Classical spins with off-diagonal terms on the checkerboard lattice, with J₁, Γ₁, J₂ and J₃

The infinite checkerboard lattice consists of the integer points (x, y) with x + y odd, with metric R² = x² + y². Only symmetries that also keep the grid of points with x and y both even count. Each site has a classical unit vector S in three dimensions, and each pair of class 1 has the energy J₁ S·S′ − Γ₁ n_αn_β(S_αS′_β + S_βS′_α), each pair of class 2 has the energy J₂ S·S′ and each pair of class 3 has the energy J₃ S·S′. For the separation (x, y) from S to S′, n is the shortest integer vector along (x, y, 0), and α, β are the axes on which n is not zero.

class | R² | example | pairs per site
1 | 2 | (1,0) to (0,1) | 2
2 | 4 | (−1,0) to (1,0) | 1
3 | 8 | (−1,0) to (1,2) | 2

Bound the ground-state energy per site, E₀, for (J₁, Γ₁, J₂, J₃) = (4, 4, −2, 1), (−4, 3, −3, 1), (−1, 1, 1, 1) and (5, −3, 1, 1).

Decimal bounds are rounded outwards (lower ones down, upper ones up). Gaps come from the printed bounds.

The Luttinger–Tisza method relaxes |S| = 1 on every site to ⟨|S|²⟩ = 1 on average. The energy is then a quadratic form in Fourier modes, so E₀ ≥ min λ(k), where λ is the lowest eigenvalue of Λ = ½ Σ M e^(ik·r), summed over the separations r from one sublattice to another, with M the matrix of a bond S·MS′. Here k·r = ux + vy, and the sublattices are those of (0,1) and (1,0). The nonzero upper entries are
Λ(1x,1x) = Λ(1y,1y) = Λ(1z,1z) = J₂ cos 2v + 2J₃ cos 2u cos 2v
Λ(1x,2x) = Λ(1y,2y) = Λ(1z,2z) = 2J₁ cos u cos v
Λ(1x,2y) = Λ(1y,2x) = 2Γ₁ sin u sin v
Λ(2x,2x) = Λ(2y,2y) = Λ(2z,2z) = J₂ cos 2u + 2J₃ cos 2u cos 2v

Symmetric points of the zone, with some exact eigenvalues, are:
k₁ = (0°, 0°): J₂ + 2J₃ − 2J₁ (×3), 2J₁ + J₂ + 2J₃ (×3)
k₂ = (90°, 0°): −J₂ − 2J₃ (×3), J₂ − 2J₃ (×3)
k₃ = (90°, 90°): 2J₃ − 2Γ₁ − J₂ (×2), 2J₃ − J₂ (×2), 2Γ₁ − J₂ + 2J₃ (×2)

For (4, 4, −2, 1), the largest singular value of M is 8 in class 1, 2 in class 2 and 1 in class 3, so term by term E₀ ≥ −2·8 − 2 − 2·1 = −20.
In floating point, λ = −8, −4, −4 at the symmetric points. The least found is −17/2, at k = (30°, 30°). A grid of N steps along each reciprocal period misses at most B(2π/N)²/8, where B sums bounds on Λ's second derivatives in those phases. With B = 16, the grids N = 8, 64, 8192 (refined only where needed, in interval arithmetic) have the least λ = −8.4142, −8.4984, −17/2, and so prove E₀ ≥ −9.7, −8.518, −8.5001, in 0.2 s. The eigenvector there is linearly polarized.
Noncoplanar spins, optimized in the 36-site cell with periods (6,6), (6,−6) (directions not listed), have energies per site, coupling by coupling, of (−6.48095, −1.44360, −1.25112, 1.02645) and E ≤ −8.1492. So −8.5001 ≤ E₀ ≤ −8.1492. Relative to the size of the upper bound, the gaps were 145% (terms) and 4.3% (Luttinger–Tisza).

For (−4, 3, −3, 1), the largest singular value of M is 7 in class 1, 3 in class 2 and 1 in class 3, so term by term E₀ ≥ −2·7 − 3 − 2·1 = −19.
Here λ = −9, −5, −1 at the symmetric points. The least found is −9, at k₁. With B = 17, the grids N = 8, 64, 8192 each have the least λ = −9, and so prove E₀ ≥ −10.4, −9.021, −9.0001, in 0.4 s.
Parallel spins along (1,0,0) have energies (−8, 0, −3, 2) and E = −9. So −9.0001 ≤ E₀ ≤ −9. The gaps were 111% (terms) and 0.0011% (Luttinger–Tisza, all from the grid and rounding).

For (−1, 1, 1, 1), the largest singular value of M is 2 in class 1, 1 in class 2 and 1 in class 3, so term by term E₀ ≥ −2·2 − 1 − 2·1 = −7.
Here λ = 1, −3, −1 at the symmetric points. The least found is −3, at k₂. With B = 8, the grids N = 8, 64, 8192 each have the least λ = −3, and so prove E₀ ≥ −3.62, −3.0097, −3.0001.
Collinear spins with periods (4,0), (0,4), pointing along [0,0,1] at (1,0), (1,2), (0,3), (2,3); [0,0,−1] at (0,1), (3,0), (2,1), (3,2), have energies (0, 0, −1, −2) and E = −3. So −3.0001 ≤ E₀ ≤ −3. The gaps were 133% (terms) and 0.0033% (Luttinger–Tisza, all from the grid and rounding).

For (5, −3, 1, 1), the largest singular value of M is 8 in class 1, 1 in class 2 and 1 in class 3, so term by term E₀ ≥ −2·8 − 1 − 2·1 = −19.
Here λ = −7, −3, −5 at the symmetric points. The least found is −65/8, at k = (37.8°, 37.8°). With B = 14, the grids N = 8, 64, 8192 have the least λ = −8, −8.1218, −8.1250, and so prove E₀ ≥ −9.08, −8.139, −8.1251. The eigenvector there is linearly polarized.
Collinear spins with periods (2,2), (4,−4), pointing along [−1,−1,0] at (1,0), (0,1), (3,0), (0,3); [1,1,0] at (2,1), (1,2), (5,0), (4,1), have energies (−5, −3, 0, 0) and E = −8. So −8.1251 ≤ E₀ ≤ −8. The gaps were 138% (terms) and 1.6% (Luttinger–Tisza).